Band minimum with Rashba spin–orbit coupling, in an oblique lattice with plane group p2

A spin-½ particle in the infinite plane has H = p² + 0.8 p₁σy − 0.8 p₂σx + V, where p₁ and p₂ are the components of −i∇ along ∇x and across it (on the side of ∇y), and

V = −0.1 C₁ − 0.2 C₂
C₁ = cos x
C₂ = cos y

The coordinates are the phases bᵢ·r of the cell's reciprocal basis, so ∇² = ∂x² + 0.5∂x∂y + 1.25∂y², with energies in units of ħ²b₁²/2m. Reciprocal vectors G = (h, j) have integer entries, and |G|² = h² + 0.5hj + 1.25j². Bound its least energy E₁ over all Bloch vectors. Γ is the point k = 0.

Bounds are rounded outwards (lower ones down, upper ones up), and squared distances are rounded up. Percentages come from the printed numbers.

Term by term, V ≥ v = −(0.1×1 + 0.2×1) = −0.3. First bound E₀, the least energy of p² + V, whose eigenfunction is positive and so fully symmetric.

function | t = p² | mean square
f₁ = 1 | 0 | 1
f₂ = cos x | 1 | 1/2
f₃ = cos y | 1.25 | 1/2
f₄ = cos(x − y) | 1.75 | 1/2
f₅ = cos(x + y) | 2.75 | 1/2
f₆ = cos 2y | 5 | 1/2

C₁f₁ = f₂
C₂f₁ = f₃
Vf₁ = −0.1 f₂ − 0.2 f₃
C₁f₃ = (1/2) f₄ + (1/2) f₅
C₂f₃ = (1/2) f₁ + (1/2) f₆
Vf₃ = −0.1 f₁ − 0.05 f₄ − 0.05 f₅ − 0.1 f₆

Orthogonal to f₁ and f₃, p² + V ≥ t + v ≥ 1 − 0.3 = 0.7. So E = −0.023 is a lower bound if the Schur complement of p² + V − E on f₁ and f₃ is nonnegative. Each other function lowers that by at most the product of its couplings over t + v − E, which leaves [[a, b], [b, c]], with
a = 0.023 − 0.005/0.723 ≥ 0.016
c = 0.6365 − 0.00125/1.473 − 0.00125/2.473 − 0.005/4.723 ≥ 0.634
b = −0.1
As a > 0 and ac ≥ b², E₀ ≥ −0.023. From above, f₁ + u f₃ has energy (−0.2 u + 0.625 u²)/(1 + 0.5 u²), and u = 0.16 gives E₀ ≤ −0.015. More functions give −0.0209 ≤ E₀ ≤ −0.0208.

Without V the least energy is min [p² − 0.8 |p|] = −0.16, so E₁ ≥ −0.460. Multiplying the minimizing spinor plane wave by that eigenfunction gives E₁ ≤ E₀ − 0.16 ≤ −0.180. Completing squares, H = (p₁ + 0.4σy)² + (p₂ − 0.4σx)² − 0.32 + V. A gauge field, even a matrix one, can't bring the kinetic energy below that of the spinor's modulus, so this diamagnetic inequality gives E₁ ≥ E₀ − 0.32 ≥ −0.341. Or give a share s of p² to the spin terms and the rest to V, and add the two parts' least energies. These rows include the best of s = 0.1, 0.2, …, 0.9:

s | spin part ≥ | lattice part ≥ | E₁ ≥
0.6 | −0.267 | −0.050 | −0.317
0.8 | −0.200 | −0.089 | −0.289

V's symmetries, with the spin turned to match, and time reversal leave 1/2 of the zone, a polygon with corners (5/38, −10/19), (−5/38, 10/19), (23/38, −8/19), (15/38, 8/19) and (15/38, −11/19). Keep 82 spinor waves, and use H ≥ p² − 0.8 |p| − 0.3 on the rest, with |p| ≥ |G| − max |k|, in a Schur complement at energy 0.5, to get a lower matrix. Cut the domain into cells, and let μ be the lower matrix's least eigenvalue at k, which is at most the lowest band there. For any point c, μ − |k − c|² is concave in k, so its least value at the corners bounds the whole cell. With rounded entries, eight triangles give E₁ ≥ −0.259:

corners | μ there | c | squared distance to c | least difference
(0, 0), (−5/38, 10/19), (15/38, 8/19) | −0.044, −0.176, −0.163 | (0.12, 0.37) | 0.208, 0.075, 0.086 | −0.252
(5/38, −10/19), (0, 0), (5/19, −1/19) | −0.176, −0.044, −0.171 | (0.2, −0.29) | 0.083, 0.117, 0.082 | −0.259
(5/38, −10/19), (23/38, −8/19), (15/76, −11/38) | −0.176, −0.163, −0.187 | (0.35, −0.46) | 0.061, 0.073, 0.047 | −0.237
(5/38, −10/19), (23/38, −8/19), (15/38, −11/19) | −0.176, −0.163, −0.163 | (0.36, −0.48) | 0.061, 0.072, 0.012 | −0.237
(15/76, −11/38), (23/38, −8/19), (5/19, −1/19) | −0.187, −0.163, −0.171 | (0.39, −0.26) | 0.042, 0.062, 0.057 | −0.229
(5/19, −1/19), (0, 0), (15/38, 8/19) | −0.171, −0.044, −0.163 | (0.33, 0.18) | 0.080, 0.180, 0.085 | −0.251
(5/19, −1/19), (1/2, 0), (15/38, 8/19) | −0.171, −0.179, −0.163 | (0.33, 0.18) | 0.080, 0.055, 0.085 | −0.251
(5/19, −1/19), (23/38, −8/19), (1/2, 0) | −0.171, −0.163, −0.179 | (0.48, −0.19) | 0.056, 0.068, 0.048 | −0.231

Ritz's value at about (0.301, 0.218), found by the bisection below, gives E₁ ≤ −0.193260. The slack is the distance to the best upper bound, as a share of E₀ − E₁ ≈ 0.172. Now bisect the worst cell repeatedly, each half keeping its parent's bound if that is better. Here the corner values and distances aren't rounded.

method | E₁ ≥ | slack | time
diamagnetic | −0.341 | 86% | –
sharing, s = 0.8 | −0.289 | 56% | –
three triangles | −0.519 | 189% | 17 ms
eight triangles | −0.256 | 36% | 53 ms
30 triangles | −0.206 | 7.4% | 0.2 s
120 triangles | −0.19372 | 0.27% | 0.9 s
500 triangles | −0.193261 | 0.00058% | 4.0 s

So −0.193261 ≤ E₁ ≤ −0.193260. At Γ the band is at least −0.044, so the minimum isn't there. The spin terms gain between 1.07 and 1.08 times what they do without V. At other couplings:

spin–orbit terms times | E₀ − E₁ | without V | a near-best k
0.5 | [0.042, 0.043] | 0.040 | (0.20, −0.09)
1 | [0.172, 0.173] | 0.160 | (0.30, 0.22)
1.5 | [0.413, 0.414] | 0.360 | (0.59, −0.41)